Local energies for two bosons and an impurity on two triangles that share a side

The bonds ⟨ij⟩ are 1–2, 1–3, 2–3, 2–4, 3–4. Two bosons hop with amplitude −t and an impurity with −t′. Two bosons on one site have energy U, and each boson on the impurity's site adds V. Enclose the lowest eigenvalue E₀ for
  (a) t = 1; t′ = 4; U = −4; V = −2
  (b) t = 1; t′ = 4; U = 4; V = −4

Bounds are rounded outwards (lower ones down, upper ones up). Percentages come from the rounded numbers as printed.

(a) Let ψ depend on the particles' sites, in the order named. No off-diagonal element is positive, so by Perron–Frobenius some ground state is nonnegative and has every symmetry. Up to the site permutations (1 4) and (2 3), and exchanging the bosons, the amplitudes (with their weights) are ψ₁ on [1,1,1] (2), ψ₂ on [1,1,2] (4), ψ₃ on [1,1,4] (2), ψ₄ on [1,2,1] (8), ψ₅ on [1,2,2] (8), ψ₆ on [1,2,3] (8), ψ₇ on [1,2,4] (8), ψ₈ on [1,4,1] (4), ψ₉ on [1,4,2] (4), ψ₁₀ on [2,2,1] (4), ψ₁₁ on [2,2,2] (2), ψ₁₂ on [2,2,3] (2), ψ₁₃ on [2,3,1] (4), ψ₁₄ on [2,3,2] (4). The weight w counts the configurations that share an amplitude. H is symmetric for the squared norm Σ wψ², and ⟨H⟩ = Σ wψ(Hψ)/Σ wψ². On the amplitudes, H acts as
  (Hψ)₁ = −8ψ₁ − 8ψ₂ − 4ψ₄
  (Hψ)₂ = −4ψ₁ − 8ψ₂ − 4ψ₃ − 2ψ₅ − 2ψ₆
  (Hψ)₃ = −8ψ₂ − 4ψ₃ − 4ψ₇
  (Hψ)₄ = −ψ₁ − 3ψ₄ − 4ψ₅ − 4ψ₆ − ψ₈ − ψ₁₀ − ψ₁₃
  (Hψ)₅ = −ψ₂ − 4ψ₄ − 2ψ₅ − 5ψ₆ − 4ψ₇ − ψ₉ − ψ₁₁ − ψ₁₄
  (Hψ)₆ = −ψ₂ − 4ψ₄ − 5ψ₅ − 4ψ₇ − ψ₉ − ψ₁₂ − ψ₁₄
  (Hψ)₇ = −ψ₃ − 4ψ₅ − 4ψ₆ − ψ₇ − ψ₈ − ψ₁₀ − ψ₁₃
  (Hψ)₈ = −2ψ₄ − 2ψ₇ − 2ψ₈ − 8ψ₉
  (Hψ)₉ = −2ψ₅ − 2ψ₆ − 8ψ₈ − 4ψ₉
  (Hψ)₁₀ = −2ψ₄ − 2ψ₇ − 4ψ₁₀ − 4ψ₁₁ − 4ψ₁₂ − 2ψ₁₃
  (Hψ)₁₁ = −4ψ₅ − 8ψ₁₀ − 8ψ₁₁ − 4ψ₁₂ − 2ψ₁₄
  (Hψ)₁₂ = −4ψ₆ − 8ψ₁₀ − 4ψ₁₁ − 4ψ₁₂ − 2ψ₁₄
  (Hψ)₁₃ = −2ψ₄ − 2ψ₇ − 2ψ₁₀ − 8ψ₁₄
  (Hψ)₁₄ = −2ψ₅ − 2ψ₆ − ψ₁₁ − ψ₁₂ − 8ψ₁₃ − 6ψ₁₄
The row sums are −20, −20, −16, −15, −19, −17, −13, −14, −16, −18, −26, −22, −14, −20, so E₀ ≥ −26 (Gershgorin).

For any positive ψ, the lowest level is a weighted average of the entry-by-entry ratios Hψ/ψ, as the overlap of ψ with that nonnegative ground state shows. So the least ratio is a lower bound (Barta), while ⟨H⟩ is an upper bound. ψ = (3, 3, 2, 2, 3, 3, 2, 2, 2, 3, 5, 4, 2, 3) gives Hψ = (−56, −56, −40, −40, −50, −43, −35, −28, −36, −60, −98, −78, −38, −55), with ratios of about −18.67, −18.67, −20, −20, −16.67, −14.33, −17.5, −14, −18, −20, −19.6, −19.5, −19, −18.33. The least gives E₀ ≥ −20, and ⟨H⟩ = (−336 − 672 − 160 − 640 − 1200 − 1032 − 560 − 224 − 288 − 720 − 980 − 624 − 304 − 660)/(18 + 36 + 8 + 32 + 72 + 72 + 32 + 16 + 16 + 36 + 50 + 32 + 16 + 36) = −1050/59 ≤ −17.7966.

ψ = (9, 9, 7, 6, 8, 7, 5, 4, 5, 11, 18, 14, 7, 10) gives Hψ = (−168, −166, −120, −109, −137, −122, −94, −70, −82, −208, −340, −264, −124, −178), with ratios of about −18.67, −18.44, −17.14, −18.17, −17.125, −17.43, −18.8, −17.5, −16.4, −18.91, −18.89, −18.86, −17.71, −17.8. The least gives E₀ ≥ −208/11 ≥ −18.9091, and ⟨H⟩ = (−3024 − 5976 − 1680 − 5232 − 8768 − 6832 − 3760 − 1120 − 1640 − 9152 − 12240 − 7392 − 3472 − 7120)/(162 + 324 + 98 + 288 + 512 + 392 + 200 + 64 + 100 + 484 + 648 + 392 + 196 + 400) ≤ −18.1708.

Hence −18.9091 ≤ E₀ ≤ −18.1708, a gap of 7.3% of the trial energy's depth below the best unsymmetrized configuration (at −8). Numerically (uncertified) E₀ ≈ −18.2503, so the lower bound has 89% of the slack.

(b) Now
  (Hψ)₁ = −4ψ₁ − 8ψ₂ − 4ψ₄
  (Hψ)₂ = −4ψ₁ − 4ψ₃ − 2ψ₅ − 2ψ₆
  (Hψ)₃ = −8ψ₂ + 4ψ₃ − 4ψ₇
  (Hψ)₄ = −ψ₁ − 5ψ₄ − 4ψ₅ − 4ψ₆ − ψ₈ − ψ₁₀ − ψ₁₃
  (Hψ)₅ = −ψ₂ − 4ψ₄ − 4ψ₅ − 5ψ₆ − 4ψ₇ − ψ₉ − ψ₁₁ − ψ₁₄
  (Hψ)₆ = −ψ₂ − 4ψ₄ − 5ψ₅ − 4ψ₇ − ψ₉ − ψ₁₂ − ψ₁₄
  (Hψ)₇ = −ψ₃ − 4ψ₅ − 4ψ₆ − ψ₇ − ψ₈ − ψ₁₀ − ψ₁₃
  (Hψ)₈ = −2ψ₄ − 2ψ₇ − 4ψ₈ − 8ψ₉
  (Hψ)₉ = −2ψ₅ − 2ψ₆ − 8ψ₈ − 4ψ₉
  (Hψ)₁₀ = −2ψ₄ − 2ψ₇ + 4ψ₁₀ − 4ψ₁₁ − 4ψ₁₂ − 2ψ₁₃
  (Hψ)₁₁ = −4ψ₅ − 8ψ₁₀ − 4ψ₁₁ − 4ψ₁₂ − 2ψ₁₄
  (Hψ)₁₂ = −4ψ₆ − 8ψ₁₀ − 4ψ₁₁ + 4ψ₁₂ − 2ψ₁₄
  (Hψ)₁₃ = −2ψ₄ − 2ψ₇ − 2ψ₁₀ − 8ψ₁₄
  (Hψ)₁₄ = −2ψ₅ − 2ψ₆ − ψ₁₁ − ψ₁₂ − 8ψ₁₃ − 8ψ₁₄
The row sums are −16, −12, −8, −17, −21, −17, −13, −16, −16, −10, −22, −14, −14, −22, so E₀ ≥ −22.

ψ = (3, 3, 2, 4, 5, 4, 3, 3, 3, 3, 6, 4, 4, 6) gives Hψ = (−52, −38, −28, −69, −86, −69, −51, −50, −54, −50, −96, −60, −68, −108), with ratios of about −17.33, −12.67, −14, −17.25, −17.2, −17.25, −17, −16.67, −18, −16.67, −16, −15, −17, −18. The least gives E₀ ≥ −18, and ⟨H⟩ = (−312 − 456 − 112 − 2208 − 3440 − 2208 − 1224 − 600 − 648 − 600 − 1152 − 480 − 1088 − 2592)/(18 + 36 + 8 + 128 + 200 + 128 + 72 + 36 + 36 + 36 + 72 + 32 + 64 + 144) = −1712/101 ≤ −16.9504.

ψ = (8, 6, 4, 12, 15, 12, 9, 10, 11, 9, 17, 11, 13, 20) gives Hψ = (−128, −102, −68, −208, −258, −207, −153, −170, −178, −144, −284, −184, −220, −346), with ratios of about −16, −17, −17, −17.33, −17.2, −17.25, −17, −17, −16.18, −16, −16.71, −16.73, −16.92, −17.3. The least gives E₀ ≥ −52/3 ≥ −17.3334, and ⟨H⟩ = (−2048 − 2448 − 544 − 19968 − 30960 − 19872 − 11016 − 6800 − 7832 − 5184 − 9656 − 4048 − 11440 − 27680)/(128 + 144 + 32 + 1152 + 1800 + 1152 + 648 + 400 + 484 + 324 + 578 + 242 + 676 + 1600) ≤ −17.0401.

Hence −17.3334 ≤ E₀ ≤ −17.0401, a gap of 2.2% of the trial energy's depth below the best unsymmetrized configuration (at −4). Numerically E₀ ≈ −17.0528, so the lower bound has 96% of the slack.